Temple's bound with a proved gap for a 2×6 ladder in the Hubbard model

The 12 sites have one orbital each, and the 16 bonds are 1–2–3–4–5–6, 7–8–9–10–11–12, 1–7, 2–8, 3–9, 4–10, 5–11 and 6–12. The Hamiltonian is H = −t Σ hᵢⱼ + U Σ nᵢ↑nᵢ↓, where hᵢⱼ = Σσ (c†ᵢσ cⱼσ + h.c.) hops along a bond. Here t = 1 and U = 8, so energies are in units of t.

With four electrons and total spin 0, this finite lattice model has 1,716 multiplets, with energies E₀ ≤ E₁ ≤ …. We bound E₀ from both sides, using only products of the Hamiltonian with vectors.

Bounds are rounded outwards: lower ones (including Temple's ρ) down, and upper ones (the mean energies) up. Differences and percentages come from the printed numbers.

Temple's inequality says that a state with mean energy m and variance σ² gives E₀ ≥ m − σ²/(ρ − m), provided that m < ρ ≤ E₁. It follows from ⟨(H − E₀)(H − ρ)⟩ ≥ 0. A Ritz value for E₁ is an upper bound, so it can't serve as ρ. But the repulsion is positive, so no level Eⱼ falls as U grows, and at U = 0 all are known. The one-electron levels are ±2.802, ±2.247, ±1.445, ±0.802, ±0.555 and ±0.247. Listing their occupations from the lowest up, the free singlets begin:

level | occupations | energy
E₀ | 22 | −10.098
E₁ | 211 | −9.296
E₂ | 121 | −8.741
E₃ | 2101 | −8.653
E₄ | 202 | −8.494
E₅ | 21001 | −8.406

The free E₁ gives ρ = −9.296, but at U = 8 the best trial state has m = −8.9130678, which is above it. So start from E₄ ≥ −8.494 and raise U in steps, with the start and the steps planned from the numerical low spectrum up to the final U. Eⱼ ≥ x means that at most j levels lie below x, so finding i of them in a window under x leaves at most j − i below the window, there and at all larger U. Residuals verify each value to 10⁻⁴ (0.02 s in all, without the planning).

U | known | eigenvalues found below that | conclusion
0.35 | E₄ ≥ −8.494 | −8.5118, −8.6128 | E₂ ≥ −8.613
2.4 | E₂ ≥ −8.613 | −8.6307 | E₁ ≥ −8.631

So ρ = −8.631 is valid at U = 8, whereas such a chain from E₂ or E₃ is estimated to end near −8.74 or −8.67. The trial states are Lanczos vectors grown from the free ground singlet, which has Σ⟨nᵢ↑nᵢ↓⟩ = 4×0.0130 + 4×0.0498 + 4×0.0265 = 0.3572, and so m ≈ −10.098 + 8×0.3572. The tridiagonal matrix begins with −7.24, 3.78, 11.09, 3.62, 5.36 on its diagonal and 4.26, 4.80, 8.70, 4.69 beside it. Lehmann's bound is Temple's for the vector of the same Krylov space that makes it highest. Widths are shares of the 1.67 that m gains in all.

Lanczos steps | m ≥ E₀ | σ² | ρ − m | Temple | width | Lehmann | width
0 | −7.240 | 18.1 | −1.391 | no bound | – | no bound | –
1 | −8.69406 | 2.408 | 0.06306 | −46.9 | 2288% | −45.8 | 2222%
2 | −8.8246 | 0.532 | 0.1936 | −11.58 | 165% | −11.10 | 136%
3 | −8.887 | 0.161 | 0.256 | −9.52 | 38% | −9.36 | 28%
4 | −8.901 | 0.0559 | 0.270 | −9.11 | 13% | −9.05 | 8.9%
6 | −8.910 | 0.00952 | 0.279 | −8.945 | 2.1% | −8.931 | 1.3%
8 | −8.91265 | 0.00244 | 0.28165 | −8.9214 | 0.52% | −8.9173 | 0.28%
10 | −8.91299 | 0.000383 | 0.28199 | −8.9144 | 0.084% | −8.91379 | 0.048%
12 | −8.91305 | 0.000080 | 0.28205 | −8.91334 | 0.017% | −8.91320 | 0.0090%
15 | −8.9130678 | 0.0000092 | 0.2820678 | −8.913101 | 0.0020% | −8.913085 | 0.0010%

Taking E₀ ≈ −8.9130678, after four steps the upper bound is off by 0.012 and Temple's by 0.20. The inequality allows the admixed states to sit at ρ, 0.282 above E₀, while their typical excitation energy σ²/(m − E₀) is 0.0559/0.012 ≈ 4.7. The numerical E₁ ≈ −8.046 in place of ρ would narrow Temple's last bracket by a factor of 3.07. Temple's last bound is −8.913101, and Lehmann's best gives −8.913085 ≤ E₀ ≤ −8.9130678. This singlet is nondegenerate, with the next at least 0.2820678 higher.